Degenerate orbitals and ferromagnetism on a graph of seven sites and 14 bonds

N electrons have the one-particle Hamiltonian T for each spin, and a repulsion U > 0 on every site. Find the lowest eigenvalue E₀ and all ground states for
  (a) T = (4c₁†c₂ + 2c₁†c₃ + 2c₁†c₄ + c₁†c₅ + c₁†c₆ + c₁†c₇ + 2c₂†c₃ + c₂†c₄ + 2c₂†c₅ + 2c₃†c₅ + c₄†c₆ + c₅†c₆ + c₅†c₇ + c₆†c₇ + h.c.) + 7c₁†c₁ + c₂†c₂ + 3c₅†c₅ − c₇†c₇; N = 2
  (b) T = (−2c₁†c₂ + c₁†c₃ + c₁†c₄ + c₁†c₅ + c₁†c₆ + c₁†c₇ − 2c₂†c₃ − c₂†c₄ + c₂†c₅ − c₃†c₅ + c₄†c₆ + c₅†c₆ + c₅†c₇ + c₆†c₇ + h.c.) + c₁†c₁ + c₂†c₂ − c₇†c₇; N = 2
  (c) T = (3c₁†c₂ + c₁†c₃ + c₁†c₄ + c₁†c₅ + c₁†c₆ + c₁†c₇ + 2c₂†c₃ + 2c₂†c₄ + 2c₂†c₅ + 2c₃†c₅ + 2c₄†c₆ + c₅†c₆ + c₅†c₇ + c₆†c₇ + h.c.) + c₁†c₁ + 4c₂†c₂ + 3c₄†c₄ + 3c₅†c₅ − c₇†c₇; N = 2
  (d) T = (2c₁†c₂ + c₁†c₃ + c₁†c₄ + c₁†c₅ + c₁†c₆ + c₁†c₇ + 2c₂†c₃ + c₂†c₄ + c₂†c₅ + c₃†c₅ + c₄†c₆ + c₅†c₆ + c₅†c₇ + c₆†c₇ + h.c.) + c₁†c₁ + c₂†c₂ − c₇†c₇; N = 2

(a) With b = 2c₁ + c₂ + c₃, 2c₁ + c₂ + c₄, c₁ + c₅ + c₆ + c₇, c₂ + c₃ + 2c₅, c₄ + c₆, Σ b†b has T's hoppings and the diagonal (9, 3, 2, 2, 5, 2, 1). So T = Σ b†b − 2Σ c†c, and as the squares and the repulsion are nonnegative, E₀ ≥ −2N = −4. Equality requires that no site is doubly occupied, and that all electrons are in orbitals that every b annihilates. These are spanned by
  φ₁ = (−1, 4, −2, −2, −1, 2, 0)
  φ₂ = (−1, 2, 0, 0, −1, 0, 2)
Filling each with spin up reaches the bound. Sites 6 and 7 belong to one orbital each, so in a ground state each orbital has just one electron. Where two orbitals overlap, avoiding double occupancy then makes their spins symmetric (Mielke and Tasaki). Some of the overlaps link φ₁ and φ₂ at site 1, so the ground states are one multiplet of spin 1, at E₀ = −4.

(b) With b = c₁ − c₂ + c₃, c₁ − c₂ + c₄, c₁ + c₅ + c₆ + c₇, c₂ − c₃ + c₅, c₄ + c₆, Σ b†b has T's hoppings and the diagonal (3, 3, 2, 2, 2, 2, 1). So T = Σ b†b − 2Σ c†c, and E₀ ≥ −2N = −4. The null orbitals are
  φ₁ = (−1, −1, 0, 0, 1, 0, 0)
  φ₂ = (0, 1, 1, 1, 0, −1, 1)
Sites 5 and 7 belong to one orbital each. Overlaps link φ₁ and φ₂ at site 2, so the ground states are one multiplet of spin 1, at E₀ = −4.

(c) With b = c₁ + c₂ + c₃, c₁ + 2c₂ + c₄, c₁ + c₅ + c₆ + c₇, c₂ + c₃ + 2c₅, 2c₄ + c₆, Σ b†b has T's hoppings and the diagonal (3, 6, 2, 5, 5, 2, 1). So T = Σ b†b − 2Σ c†c, and E₀ ≥ −2N = −4. The null orbitals are
  φ₁ = (−8, 7, 1, −6, −4, 12, 0)
  φ₂ = (−2, 1, 1, 0, −1, 0, 3)
Sites 6 and 7 belong to one orbital each. Some of the overlaps link φ₁ and φ₂ at site 1, so the ground states are one multiplet of spin 1, at E₀ = −4.

(d) With b = c₁ + c₂ + c₃, c₁ + c₂ + c₄, c₁ + c₅ + c₆ + c₇, c₂ + c₃ + c₅, c₄ + c₆, Σ b†b has T's hoppings and the diagonal (3, 3, 2, 2, 2, 2, 1). So T = Σ b†b − 2Σ c†c, and E₀ ≥ −2N = −4. The null orbitals are
  φ₁ = (−1, 3, −2, −2, −1, 2, 0)
  φ₂ = (−1, 1, 0, 0, −1, 0, 2)
Sites 6 and 7 belong to one orbital each. Some of the overlaps link φ₁ and φ₂ at site 1, so the ground states are one multiplet of spin 1, at E₀ = −4.